Exact dimer ground states of a spin-½ chain with one dimer per cell

Each cell n ∈ ℤ has spins aₙ and bₙ of length ½ (ħ = 1), in that order. With Tₙ = aₙ + bₙ,

H = D + λV, D = Σₙ 0.5 Tₙ², V = Σₙ [aₙ·Tₙ₊₁ + bₙ·Tₙ₊₁ − aₙ₊₂·Tₙ].

Singlets on these dimers have energy 0. Bracket the range −λ₋ ≤ λ ≤ λ₊ in which no state is lower.

Bounds are rounded outwards (lower ones down, upper ones up). Percentages come from the printed bounds.

If C is a spin, or a sum of spins, outside a dimer of total spin T, and has length at most ℓ, then −r T²/2 ≤ C·T ≤ ℓ T²/2, with r = 1 for ℓ = ½ and ℓ + 1 otherwise, the triplet being the worst case. H ≥ 0 as long as each dimer's term in D pays for its terms in λV.

For λ > 0, the terms of V, grouped by dimer, obey (aₙ₋₁ + bₙ₋₁)·Tₙ − aₙ₊₂·Tₙ ≥ −(2 + 1/2) Tₙ²/2, so λ₊ ≥ 2/5. H is also the sum of the translates of

0.125 T₁² + 0.25 T₂² + 0.125 T₃² + λ[0.5 a₁·T₂ + 0.5 a₂·T₃ + 0.5 b₁·T₂ + 0.5 b₂·T₃ − a₃·T₁],

which on a₁…b₃ first turns negative at |λ| = 0.5455 for total spin 0, 0.5000 for 1 and 1.0000 for 2 (and no sooner for any other), so λ₊ ≥ 0.5.

Any state with ⟨λV⟩ < 0 wins once |λ| > ⟨D⟩/|⟨V⟩|. Trial states that gained little or nothing are left out. As a product state that repeats every two cells, point a₁, b₁ up and a₂, b₂ down. Per cell this has ⟨D⟩ = 1 and ⟨V⟩ = −3/2, so λ₊ ≤ 2/3. The best state of a finite run, with singlets elsewhere, gives λ₊ ≤ 0.6519 on a₁…b₆ (total spin 0). Matrix-product states of bond dimension χ give λ₊ ≤ 0.9988/1.7881 ≤ 0.5586 (χ = 4), 0.9961/1.8087 ≤ 0.5508 (χ = 8) and 0.9943/1.8150 ≤ 0.5479 (χ = 16). Sharing each term among its copies in a cluster, equally or optimally, gives these lower bounds on λ₊:

best cluster tried of each length | equal shares | optimized | short of 0.5479 by | time
a₁…a₃ | 0.438 | 0.438 | 20% | 0.02 s
a₁…b₃ | 0.4999 | 0.5 | 8.7% | 0.02 s
a₁…a₄ | 0.4999 | 0.4999 | 8.8% | 0.02 s
a₁…b₄ | 0.492 | 0.4999 | 8.8% | 0.05 s
a₁…a₅ | 0.508 | 0.517 | 5.6% | 0.09 s
a₁…b₅ | 0.512 | 0.526 | 4.0% | 0.2 s
a₁…a₆ | 0.521 | 0.526 | 4.0% | 0.9 s
a₁…b₆ | 0.515 | 0.526 | 4.0% | 6 s

So 0.526 ≤ λ₊ ≤ 0.5479. The lower bound comes from the row a₁…b₅, and the upper from the state with χ = 16, by separate certificates that are not printed.

For λ < 0, the terms of −V, grouped by dimer, obey aₙ₊₂·Tₙ − (aₙ₋₁ + bₙ₋₁)·Tₙ ≥ −(1 + 1) Tₙ²/2, so λ₋ ≥ 1/2. H is also the sum of the translates of

0.375 T₁² + 0.125 T₂² + λ[a₁·T₂ + b₁·T₂ − a₃·T₁],

which on a₁…a₃ first turns negative at |λ| = 0.7500 for total spin ½, 0.5403 for 3/2 and 2.0000 for 5/2, so λ₋ ≥ 0.54.

As a product state that repeats every cell, couple b₁ with a₃ to a singlet, so that ⟨b₁·a₃⟩ = −3/4. Per cell this has ⟨D⟩ = 3/4 and ⟨V⟩ = 3/4, so λ₋ ≤ 1. Finite runs give λ₋ ≤ 0.9681 on a₁…b₅ (total spin 2) and 0.9326 on a₁…b₆ (2). Matrix-product states give λ₋ ≤ 0.75761/0.81410 ≤ 0.9307 (χ = 4), 0.75116/0.84219 ≤ 0.892 (χ = 8), 0.73961/0.87343 ≤ 0.8468 (χ = 16) and 0.74397/0.88881 ≤ 0.8371 (χ = 32). Clusters give these lower bounds on λ₋:

best cluster tried of each length | equal shares | optimized | short of 0.8371 by | time
a₁…a₃ | 0.4999 | 0.540 | 35% | 0.02 s
a₁…b₃ | 0.520 | 0.666 | 20% | 0.03 s
a₁…a₄ | 0.578 | 0.7089 | 15% | 0.04 s
a₁…b₄ | 0.580 | 0.714 | 15% | 0.06 s
a₁…a₅ | 0.651 | 0.7449 | 11% | 0.1 s
a₁…b₅ | 0.636 | 0.758 | 9.4% | 0.2 s
a₁…a₆ | 0.687 | 0.770 | 8.0% | 0.9 s
a₁…b₆ | 0.664 | 0.775 | 7.4% | 4 s

So 0.775 ≤ λ₋ ≤ 0.8371. The lower bound comes from the row a₁…b₆, and the upper from the state with χ = 32, by separate certificates that are not printed.